Stark shift of singlet HSnF at 200 kV/cm

Treat singlet HSnF as a rigid rotor with principal axes a, b and c, ignoring nuclear spin. Its calculated dipole (B3LYP/def2-TZVPPD) is 2.88 D along the a axis and 0.64 D along the b axis. With no angular momentum about the field, a state is a function of the field's direction n = (x, y, z) in the frame (a, b, c). In GHz, with its rounded rotational constants, a coupling of 0.5034 per D·kV/cm and L = −i n×∇ on the unit sphere,

H = 158 L_x² + 7.99 L_y² + 7.61 L_z² − 290x − 64y.

Bound its lowest eigenvalue E, and how well 200 kV/cm orients the dipole. All claims are about this model, not about experiment.

Bounds, including derived ones and any figure marked "at least", are rounded outwards (lower ones down, upper ones up), and the field term's minimum is rounded down. Gaps and percentages come from the printed bounds.

The field term alone gives E ≥ −296.979. To use the kinetic energy, take Barta's bound E ≥ min Hψ/ψ with ψ = exp(k·n). The linear part of this local energy is (15.6k_x − 290)x + (165.61k_y − 64)y, when k_z = 0, and the rest is −158(n×k)_x² − 7.99(n×k)_y² − 7.61(n×k)_z². Cancelling the linear part, with k ≈ (18.6, 0.386, 0), proves E ≥ −2785, worse than before. The better choice k = (3.85, 0.28, 0) has

Hψ/ψ ≈ −229.94x − 17.629y − 0.597x² + 16.407xy − 112.799y² − 130.819z².

Add 130.82(x² + y² + z² − 1), which is zero, and complete the squares:

130.2(x + 0.063y − 0.8829)² + 17.5(y − 0.0898)² + 0.001025z² − 232.464.

Done in exact fractions, this gives E ≥ −232.47.

From above, k = (4.23, 0.3, 0) has |⟨n⟩| = coth 2|k| − 1/(2|k|) = 0.88209294, with |k| = 4.2406250, and energy (0.88209294/4.2406250)(7.8·4.23² + 82.805·0.3² − 290·4.23 − 64·0.3). Hence E ≤ −228.578.

For a convergent ladder, keep the spherical harmonics up to J, and within the rest replace the field term by its minimum, about −296.979. That lowers H and leaves only shell J + 1 coupled; higher shells lie above 7.61(J + 2)(J + 3) − 296.979. At J = 0 the coupled levels solve E = −290²/[3(−281.4 − E)] − 64²/[3(−131.4 − E)], the rest of shell 1 lies at −131.0, and the bound is the least of all these.

J | lower | Ritz (upper) | gap/|E| | time
0 | −361 | 0 | 158% | 4 ms
1 | −336 | −162 | 76% | 5 ms
2 | −296 | −209 | 38% | 5 ms
3 | −250 | −224 | 11% | 6 ms
4 | −230.3 | −227.9 | 1.0% | 7 ms
5 | −228.74 | −228.58 | 0.070% | 7 ms
6 | −228.6557 | −228.6484 | 0.0032% | 10 ms
7 | −228.65261 | −228.65233 | 0.00012% | 10 ms
8 | −228.65252 | −228.65250 | 8.7×10⁻⁶% | 20 ms

So the exponentials miss E by 1.7% from below and 0.033% from above, and the ladder passes them at J = 4 and J = 5. Second-order perturbation theory, −(290²/15.6 + 64²/165.61)/3 = −1805, is too low by at least 1500. Harmonic libration about the field, with quanta 67.23 and 94.25, gives half their sum less 296.979, or −216.2, too high by at least 12. Taken alone, the dipole along a gives [−226.71, −226.70] and the dipole along b gives [−8.1638, −8.1637]; their sum is too low by at least 6.2.

E is concave in the field, and its slope against the relative field is −√(290² + 64²)⟨cos⟩, for the angle between dipole and field. At 198 and 202 kV/cm it is at least −226.0626 and −231.2444, against at most −228.6525 midway. So (−226.0626 + 228.6525)/0.01 ≤ √(290² + 64²)⟨cos⟩ ≤ (−228.6525 + 231.2444)/0.01, and for singlet HSnF ⟨cos⟩ lies in [0.87208, 0.87276]. The last Ritz state has ⟨n⟩ = (0.88, 0.061, 0), uncertified, for a dipole along (0.977, 0.216, 0). The next eigenvalue of this H, 15.6 above E without a field, lies in [−107.3828, −107.3816] by the last row's matrices, which is 121.269 to 121.271 above it.

Gaps and ratios use the printed bounds unless stated. Intermediate decimals and uncertified values are each rounded from full precision. The comparisons with E use the table's best bounds, which are tighter than the worked exponentials'.